Bounds on the pair-binding energy of an open chain of 8 sites in the attractive Hubbard model

The eight sites have one orbital each, and the seven bonds are 1–2–…–8. The Hamiltonian is H = −t Σ hᵢⱼ + U Σ nᵢ↑nᵢ↓, where hᵢⱼ = Σσ (c†ᵢσ cⱼσ + h.c.) hops along a bond. Here t = 1 and U = −6, so energies are in units of t.

E(N) is the lowest energy of this finite lattice model with N electrons and any spin. We bound Δ = E(8) + E(6) − 2E(7).

Bounds are rounded outwards (lower ones down, upper ones up). Differences and percentages come from the printed numbers.

The one-electron levels are ±1.8794, ±1.5321, ±1 and ±0.3473, so seven free electrons leave an open shell, with one in the orbital at −0.3473. Site by site, the frontier orbital is (0.46, 0.16, −0.41, −0.30, 0.30, 0.41, −0.16, −0.46) at −0.3473.

energy | N = 6 | N = 7 | N = 8 | second difference
free electrons | −8.8230 | −9.1703 | −9.5176 | 0.0000
least interaction energy | −18 | −18 | −24 | −6
best determinant found (upper bounds) | −19.980 | −21.138 | −26.277 | −3.981
Lanczos vector (upper bounds) | −20.867 | −22.381 | −27.103 | −3.208

The Lanczos vectors have spins 0, 1/2 and 0. To prove Δ < 0, a lower bound on E(7) must exceed the mean of its neighbours' upper bounds, −23.985. For each N we minimize ⟨H⟩ over moments for which ⟨A†B⟩ is a positive semidefinite matrix and ⟨A†(Σnᵢ − N)⟩ = 0, averaging over the symmetry (1↔8, 2↔7, 3↔6, 4↔5), and verify the dual solution in interval arithmetic. For N = 7 every multiplet has a member with total Sᶻ = ½, so that is fixed too. At odd N, operators that lead to an impossible sector are set to annihilate the state. Rung 0 draws A and B from 1, cᵢσ, nᵢ, nᵢ↑nᵢ↓, cᵢ↑cᵢ↓ and the spins Sᵢ, and each later rung adds a family, all together with adjoints, spin-rotated images and i ↔ j.

rung | added | most moments | seconds | E(6) ≥ | E(7) ≥ | E(8) ≥ | Δ ≥ | Δ ≤
0 | – | 208 | 0.2 | −26.823 | −27.171 | −33.518 | −15.579 | 6.372
1 | nᵢ↓cᵢ↑ on the 8 sites | 296 | 0.2 | −21.381 | −23.457 | −27.783 | −4.402 | −1.056
2 | c†ⱼ↓cᵢ↑cᵢ↓ on the 7 bonds | 542 | 0.4 | −21.297 | −23.115 | −27.649 | −4.184 | −1.740
3 | nᵢcⱼ↑ on the 7 bonds | 920 | 0.8 | −21.018 | −22.789 | −27.277 | −3.533 | −2.392
4 | c†ᵢσ cⱼσ′ and cᵢσ cⱼσ′ on the 7 bonds | 1268 | 1.9 | −21.014 | −22.785 | −27.277 | −3.529 | −2.400
5 | c†ₖ↓cᵢ↑cᵢ↓ on the 6 pairs i, k two bonds apart | 1637 | 2.9 | −20.962 | −22.721 | −27.240 | −3.440 | −2.528
6 | nᵢcₖ↑ on the 6 pairs i, k two bonds apart | 2060 | 4.8 | −20.942 | −22.669 | −27.227 | −3.407 | −2.632
7 | Sᶻᵢcⱼ↑ + S⁻ᵢcⱼ↓ on the 7 bonds | 2731 | 9.7 | −20.922 | −22.565 | −27.180 | −3.340 | −2.840

Rung 1 is the first to prove Δ < 0, so no chemical potential makes N = 7 the ground state. Moving one electron between two separate copies that hold 7 each lowers their total energy by 2.840 to 3.340. Rung 3 shows that the determinants' −3.981 is too low. The last brackets on the three energies are 0.055, 0.184 and 0.077 wide, which makes that on Δ 0.500 wide, or 16% of the trial states' |Δ|.

Rung 7 gives these bounds when it is told less about the sector. With only the mean number fixed, it admits an equal mixture of 6 and 8 electrons, so no list of operators could prove Δ < 0.

rung 7 with | E(6) ≥ | E(7) ≥ | E(8) ≥ | Δ ≥ | Δ ≤
no condition on Sᶻ | −20.922 | −24.095 | −27.180 | −3.340 | 0.220
only ⟨Σnᵢ⟩ = N | −20.923 | −24.097 | −27.181 | −3.342 | 0.224

These are some of the last rung's uncertified moments, with the symmetry-averaged trial states' in brackets.

moment | N = 6 | N = 7 | N = 8
⟨n₁⟩ | 0.407 (0.392) | 0.684 (0.627) | 1.000 (1.000)
⟨n₂⟩ | 1.101 (1.181) | 1.051 (1.156) | 1.000 (1.000)
⟨n₃⟩ | 0.613 (0.537) | 0.825 (0.732) | 1.000 (1.000)
⟨n₄⟩ | 0.879 (0.890) | 0.940 (0.985) | 1.000 (1.000)
Σ⟨nᵢ↑nᵢ↓⟩ | 2.599 (2.603) | 2.685 (2.665) | 3.567 (3.571)

Around other electron numbers, rung 6 gives:

N | E(N) ≥ | E(N) ≤ | Δ ≥ | trial Δ | Δ ≤
3 | −9.061 | −8.991 | – | – | –
4 | −14.201 | −14.172 | 3.221 | 3.470 | 3.528
5 | −16.062 | −15.883 | −3.377 | −3.273 | −2.915
6 | −20.942 | −20.867 | 3.003 | 3.470 | 3.620
7 | −22.669 | −22.381 | −3.407 | −3.208 | −2.632
8 | −27.227 | −27.103 | 2.868 | 3.444 | 3.692
9 | −28.669 | −28.381 | −3.407 | −3.208 | −2.632
10 | −32.942 | −32.867 | 3.003 | 3.470 | 3.620
11 | −34.062 | −33.883 | – | – | –